Three-spin clusters in a Heisenberg magnet on a tree of eight sites

Site i has spin sᵢ and spin vector Sᵢ (ħ = 1). Enclose the lowest eigenvalue E₀ of
  (a) H = 2S₁·S₂ + S₂·S₃ + S₃·S₄ + 2S₄·S₅ + 4S₅·S₆ + 2S₅·S₇ + 2S₇·S₈, with all spins 1/2
  (b) H = S₁·S₂ + S₂·S₃ + S₃·S₄ + 3S₄·S₅ + S₅·S₆ + 3S₅·S₇ + S₇·S₈, with all spins 1/2
  (c) H = 3S₁·S₂ + 2S₂·S₃ + 3S₃·S₄ + 2S₄·S₅ + 4S₅·S₆ + 4S₅·S₇ + 4S₇·S₈, with all spins 1/2

Bounds are rounded outwards (lower ones down, upper ones up). Percentages come from the rounded numbers as printed.

(a) Giving each term its own lowest eigenvalue, E₀ ≥ −21/2. On the doublets of three spins ½, the swaps 2Sᵢ·Sⱼ + ½ act as reflections in mirrors 60° apart. So a cluster with couplings u, v, w has the levels −(u + v + w)/4 ± R/2, with R² = u² + v² + w² − uv − uw − vw, and a quartet at (u + v + w)/4. Split H into these parts:
  2S₁·S₂ + S₂·S₃ has R² = 4 + 1 − 2 = 3, minimum −3/4 − √3/2
  S₃·S₄ + (2/3)S₄·S₅ has R² = 1 + 4/9 − 2/3 = 7/9, minimum −5/12 − √7/6
  (4/3)S₄·S₅ + (5/2)S₅·S₆ has R² = 16/9 + 25/4 − 10/3 = 169/36, minimum −49/24
  (3/2)S₅·S₆ + S₅·S₇ has R² = 9/4 + 1 − 3/2 = 7/4, minimum −5/8 − √7/4
  S₅·S₇ + 2S₇·S₈ has R² = 1 + 4 − 2 = 3, minimum −3/4 − √3/2
The shared terms add up: 2/3 + 4/3 = 2 for S₄·S₅; 5/2 + 3/2 = 4 for S₅·S₆; 1 + 1 = 2 for S₅·S₇. So E₀ ≥ −55/12 − √3 − 5√7/12 ≥ −7.4178.

For an upper bound, take 4a − b + c, where a = (1,2)(3,4)(5,6)(7,8), b = (1,2)(3,6)(4,5)(7,8), c = (1,2)(3,4)(5,7)(6,8) are products of singlets (↑↓ − ↓↑)/√2. Between two of them, Sᵢ·Sⱼ is −3/4 or 3/4 times the overlap if their bonds link i to j in an odd or even number of steps, and otherwise 0. So
  ⟨a|H|a⟩ = (3/4)(−2 − 1 − 4 − 2) = −27/4
  ⟨a|b⟩ = −1/2, ⟨a|H|b⟩ = (−3/8)(−2 − 1 − 2 − 4 − 2) = 33/8
  ⟨a|c⟩ = 1/2, ⟨a|H|c⟩ = (3/8)(−2 − 1 − 4 − 2 − 2) = −33/8
  ⟨b|H|b⟩ = (3/4)(−2 − 2 − 2) = −9/2
  ⟨b|c⟩ = −1/4, ⟨b|H|c⟩ = (−3/16)(−2 − 1 − 2 − 4 − 2 − 2) = 39/16
  ⟨c|H|c⟩ = (3/4)(−2 − 1 − 2) = −15/4
and ⟨H⟩ = [16·(−27/4) − 8·(33/8) + 8·(−33/8) − 9/2 − 2·(39/16) − 15/4]/[16 − 8·(−1/2) + 8·(1/2) + 1 − 2·(−1/4) + 1] = −1497/212 ≤ −7.0613.

Hence −7.4178 ≤ E₀ ≤ −7.0613, a gap of 5.0% of the trial energy's depth below the spectrum's mean (at 0). Numerically (uncertified) E₀ ≈ −7.1496, so the lower bound has 75% of the slack.

(b) Term by term, E₀ ≥ −33/4. Split H into these parts:
  S₁·S₂ + S₂·S₃ has R² = 1 + 1 − 1 = 1, minimum −1
  S₃·S₄ + S₄·S₅ has R² = 1, minimum −1
  (1/2)S₄·S₅ + (1/2)S₅·S₆ has R² = 1/4 + 1/4 − 1/4 = 1/4, minimum −1/2
  (3/2)S₄·S₅ + (3/2)S₅·S₇ has R² = 9/4 + 9/4 − 9/4 = 9/4, minimum −3/2
  (1/2)S₅·S₆ + (1/2)S₅·S₇ has R² = 1/4, minimum −1/2
  S₅·S₇ + S₇·S₈ has R² = 1, minimum −1
Here 1 + 1/2 + 3/2 = 3 for S₄·S₅; 1/2 + 1/2 = 1 for S₅·S₆; 3/2 + 1/2 + 1 = 3 for S₅·S₇. So E₀ ≥ −11/2 = −5.5.

For an upper bound, take 2a − 2b + c + d, where a = (1,2)(3,4)(5,7)(6,8), b = (1,2)(3,6)(4,5)(7,8), c = (1,2)(3,7)(4,8)(5,6), d = (1,6)(2,3)(4,5)(7,8). So
  ⟨a|H|a⟩ = (3/4)(−1 − 1 − 3) = −15/4
  ⟨a|b⟩ = −1/4, ⟨a|H|b⟩ = (−3/16)(−1 − 1 − 3 − 1 − 3 − 1) = 15/8
  ⟨a|c⟩ = 1/4, ⟨a|H|c⟩ = (3/16)(−1 − 1 − 3 − 1 − 3 − 1) = −15/8
  ⟨a|d⟩ = 1/8, ⟨a|H|d⟩ = (3/32)(−1 − 1 − 1 − 3 − 1 − 3 − 1) = −33/32
  ⟨b|H|b⟩ = (3/4)(−1 − 3 − 1) = −15/4
  ⟨b|c⟩ = −1/4, ⟨b|H|c⟩ = (−3/16)(−1 − 1 − 3 − 1 − 3 − 1) = 15/8
  ⟨b|d⟩ = −1/2, ⟨b|H|d⟩ = (−3/8)(−1 − 1 − 3 − 1) = 9/4
  ⟨c|H|c⟩ = (3/4)(−1 − 1) = −3/2
  ⟨c|d⟩ = 1/8, ⟨c|H|d⟩ = (3/32)(−1 − 1 − 1 − 3 − 1 − 3 − 1) = −33/32
  ⟨d|H|d⟩ = (3/4)(−1 − 3 − 1) = −15/4
and ⟨H⟩ = [4·(−15/4) − 8·(15/8) + 4·(−15/8) + 4·(−33/32) + 4·(−15/4) − 4·(15/8) − 4·(9/4) − 3/2 + 2·(−33/32) − 15/4]/[4 − 8·(−1/4) + 4·(1/4) + 4·(1/8) + 4 − 4·(−1/4) − 4·(−1/2) + 1 + 2·(1/8) + 1] = −1287/268 ≤ −4.8022.

Hence −5.5 ≤ E₀ ≤ −4.8022, a gap of 15% of the trial energy's depth below the spectrum's mean (at 0). Numerically E₀ ≈ −4.9038, so the lower bound has 85% of the slack.

(c) Term by term, E₀ ≥ −33/2. Split H into these parts:
  3S₁·S₂ + (3/2)S₂·S₃ has R² = 9 + 9/4 − 9/2 = 27/4, minimum −9/8 − 3√3/4
  (1/2)S₂·S₃ + (3/4)S₃·S₄ has R² = 1/4 + 9/16 − 3/8 = 7/16, minimum −5/16 − √7/8
  (9/4)S₃·S₄ + (3/2)S₄·S₅ has R² = 81/16 + 9/4 − 27/8 = 63/16, minimum −15/16 − 3√7/8
  (1/2)S₄·S₅ + S₅·S₆ has R² = 1/4 + 1 − 1/2 = 3/4, minimum −3/8 − √3/4
  3S₅·S₆ + 2S₅·S₇ has R² = 9 + 4 − 6 = 7, minimum −5/4 − √7/2
  2S₅·S₇ + 4S₇·S₈ has R² = 4 + 16 − 8 = 12, minimum −3/2 − √3
Here 3/2 + 1/2 = 2 for S₂·S₃, S₄·S₅; 3/4 + 9/4 = 3 for S₃·S₄; 1 + 3 = 4 for S₅·S₆; 2 + 2 = 4 for S₅·S₇. So E₀ ≥ −11/2 − 2√3 − √7 ≥ −11.6099.

For an upper bound, take 3a + b, where a = (1,2)(3,4)(5,6)(7,8), b = (1,2)(3,4)(5,7)(6,8). So
  ⟨a|H|a⟩ = (3/4)(−3 − 3 − 4 − 4) = −21/2
  ⟨a|b⟩ = 1/2, ⟨a|H|b⟩ = (3/8)(−3 − 3 − 4 − 4 − 4) = −27/4
  ⟨b|H|b⟩ = (3/4)(−3 − 3 − 4) = −15/2
and ⟨H⟩ = [9·(−21/2) + 6·(−27/4) − 15/2]/[9 + 6·(1/2) + 1] = −285/26 ≤ −10.9615.

Hence −11.6099 ≤ E₀ ≤ −10.9615, a gap of 5.9% of the trial energy's depth below the spectrum's mean (at 0). Numerically E₀ ≈ −11.2288, so the lower bound has 59% of the slack.